A correlation in the Ising ferromagnet in a field on a two-dimensional net with coordination 5 and 6

The infinite net has sites A, B and C in each cell (x,y). The bonds are A–B, A–B(−1,0), A–C, A–C(0,−1), A–C(−1,−1), B–C, B–C(1,0), B–C(0,−1) and their translates, where a bare letter means cell 0. Each site has a spin + or −, and δᵢⱼ is 1 for equal spins and 0 otherwise, while uᵢ is 1 for + and 0 for −. The Boltzmann weight has a factor (3/2)^δᵢⱼ for each bond and (5/3)^uᵢ for each site. Up to a shift of the energy's zero, that is H = −ΣJσᵢσⱼ − hΣσᵢ with βJ = 0.203 and βh = 0.255. Bound ⟨δᵢⱼ⟩ on sites A and B(−1,0), averaged over the lattice's symmetries, in any periodic Gibbs state.

Bounds are rounded outwards (lower ones down, upper ones up), and the gaps between them come from the printed numbers.

Averaging over lattice symmetries keeps a state Gibbs. In a Gibbs state any finite set of free sites has Boltzmann probabilities given its boundary (the Dobrushin–Lanford–Ruelle equations), but the boundary's distribution is unknown. So any quantity's average lies between its least and greatest conditional mean, and terms that average to zero by symmetry may be added to it first. The tables give these conditional means, with one boundary state for each distinct row of means, and in each ⟨X⟩ is the wanted average.

Let site 0 = A be free, with the boundary 1 = B, 2 = B(−1,0), 3 = C, 4 = C(0,−1), 5 = C(−1,−1). Take X = (δ₀₁ + δ₀₂)/2, Y = u₀ and V = (u₁ + u₂)/2. By symmetry ⟨Y⟩ = ⟨V⟩.
boundary | odds +:− | X | Y | V | X + (1/5)(Y − V) | X + (2/5)(Y − V)
+++++ | 405:32 | 405/437 | 405/437 | 1 | 0.912 | 1961/2185
++++− | 45:8 | 45/53 | 45/53 | 1 | 0.819 | 0.789
+++−− | 5:2 | 5/7 | 5/7 | 1 | 0.657 | 0.600
++−−− | 10:9 | 10/19 | 10/19 | 1 | 0.432 | 0.337
+−+++ | 45:8 | 1/2 | 45/53 | 1/2 | 0.570 | 0.640
+−++− | 5:2 | 1/2 | 5/7 | 1/2 | 0.543 | 0.586
+−+−− | 10:9 | 1/2 | 10/19 | 1/2 | 0.505 | 0.511
+−−−− | 40:81 | 1/2 | 40/121 | 1/2 | 0.466 | 0.432
−−+++ | 5:2 | 2/7 | 5/7 | 0 | 3/7 | 0.571
−−++− | 10:9 | 9/19 | 10/19 | 0 | 0.579 | 0.684
−−+−− | 40:81 | 81/121 | 40/121 | 0 | 0.736 | 0.802
−−−−− | 160:729 | 729/889 | 160/889 | 0 | 0.856 | 0.892
X + (1/5)(Y − V) is least at −−+++, so ⟨X⟩ ≥ 3/7. X + (2/5)(Y − V) is greatest at +++++, so ⟨X⟩ ≤ 1961/2185.

Let sites 0 = B(−1,0) and 1 = A be free, with the boundary 2 = A(−1,0), 3 = C(−1,0), 4 = C, 5 = C(−1,−1), 6 = B, 7 = C(0,−1). Take X = δ₀₁, Y = (δ₀₅ + δ₁₄)/2 and V = (δ₂₃ + δ₆₇)/2. By symmetry ⟨Y⟩ = ⟨V⟩.
boundary | odds ++:+−:−+:−− | X | Y | V | X − (1/14)(Y − V) | X + (1/8)(Y − V)
++++++ | 18225:1440:1440:256 | 0.8652 | 0.9206 | 1 | 0.871 | 0.8553
+++++− | 2025:360:160:64 | 0.801 | 0.876 | 1/2 | 0.774 | 0.848
++++−− | 2025:810:160:144 | 0.691 | 0.800 | 1 | 0.705 | 0.666
+++−++ | 225:40:40:16 | 241/321 | 1/2 | 1 | 0.786 | 0.688
+++−+− | 225:90:40:36 | 261/391 | 341/782 | 1/2 | 0.672 | 0.660
+++−−− | 450:405:80:162 | 0.558 | 0.352 | 1 | 0.604 | 0.477
++−++− | 225:90:40:36 | 261/391 | 441/782 | 1/2 | 0.663 | 0.676
++−+−− | 450:405:80:162 | 0.558 | 0.648 | 1 | 0.583 | 0.514
++−−++ | 25:10:10:9 | 17/27 | 19/54 | 1 | 0.676 | 0.549
++−−+− | 100:90:40:81 | 181/311 | 146/311 | 1/2 | 0.584 | 0.578
++−−−− | 400:810:160:729 | 0.537875 | 0.578371 | 1 | 0.56799 | 0.485
+−+++− | 225:40:40:16 | 241/321 | 265/321 | 0 | 0.692 | 0.854
+−++−− | 225:90:40:36 | 261/391 | 290/391 | 1/2 | 0.650 | 0.698
+−+−+− | 25:10:10:9 | 17/27 | 1/2 | 0 | 0.594 | 0.692
+−+−−− | 100:90:40:81 | 181/311 | 261/622 | 1/2 | 0.588 | 0.572
+−−+−− | 100:90:40:81 | 181/311 | 361/622 | 1/2 | 0.576 | 0.592
+−−−+− | 400:360:360:729 | 0.6106 | 0.5890 | 0 | 0.569 | 0.684
+−−−−− | 1600:3240:1440:6561 | 0.636 | 0.693 | 1/2 | 0.622 | 0.660
−−++−− | 25:10:10:9 | 17/27 | 35/54 | 1 | 0.655 | 0.586
−−+−−− | 400:360:360:729 | 0.6106 | 1/2 | 1 | 0.646 | 0.548
−−−−−− | 6400:12960:12960:59049 | 0.716 | 0.788 | 1 | 0.731 | 0.690
X − (1/14)(Y − V) is least at ++−−−−, so ⟨X⟩ ≥ 0.5679. X + (1/8)(Y − V) is greatest at ++++++, so ⟨X⟩ ≤ 0.8553.

Using every such identity gives a linear program for the boundary states' probabilities. Each row below adds one set of free sites, which replaces any that it contains. Gaps are relative to |⟨δᵢⱼ⟩ − 1/2|, the distance from random states, which is 0.305 at the last row's midpoint.
region added | unknowns | ⟨δᵢⱼ⟩ ≥ | ⟨δᵢⱼ⟩ ≤ | gap | time
each single site | 44 | 0.769 | 0.838 | 23% | 0.01 s
B(−1,0), A | 60 | 0.782 | 0.814 | 10% | 0.01 s
A, C | 108 | 0.789 | 0.812 | 7.5% | 0.02 s
C(−1,−1), A | 364 | 0.799 | 0.811 | 3.9% | 0.2 s
A, B, A(1,0) | 400 | 0.8007 | 0.8078 | 2.3% | 0.2 s
C(−1,−1), B(−1,0), A | 328 | 0.8011 | 0.8072 | 2.0% | 0.1 s
B(−1,0), A, B, A(1,0) | 392 | 0.8013 | 0.8068 | 1.8% | 0.2 s
A, B, A(1,0), B(1,0), A(2,0) | 528 | 0.8013 | 0.8068 | 1.8% | 0.4 s
B(−1,0), A, B, A(1,0), B(1,0), A(2,0) | 784 | 0.8013 | 0.8068 | 1.8% | 1 s
B(−1,0), A, B, C, A(0,1), B(0,1), A(1,1) | 816 | 0.8041 | 0.8057 | 0.52% | 1 s

In row 8, the range is [0.5749, 0.8546] from one region and its own symmetries alone, [0.7700, 0.8285] with identities between single sites and [0.8002, 0.8082] with those between pairs. The largest shifts, in total variation, that each neighbour alone can cause in a site's distribution sum to as much as 6×75/376 ≈ 1.20, so Dobrushin's criterion does not apply. With the weight (3/2)^(δᵢⱼ) changed to w^(δᵢⱼ), row 8 gives [0.5906, 0.5937] at w = 8/7, [0.6473, 0.6538] at w = 5/4, [0.9522, 0.9568] at w = 2 and [0.7271, 0.9949] at w = 3.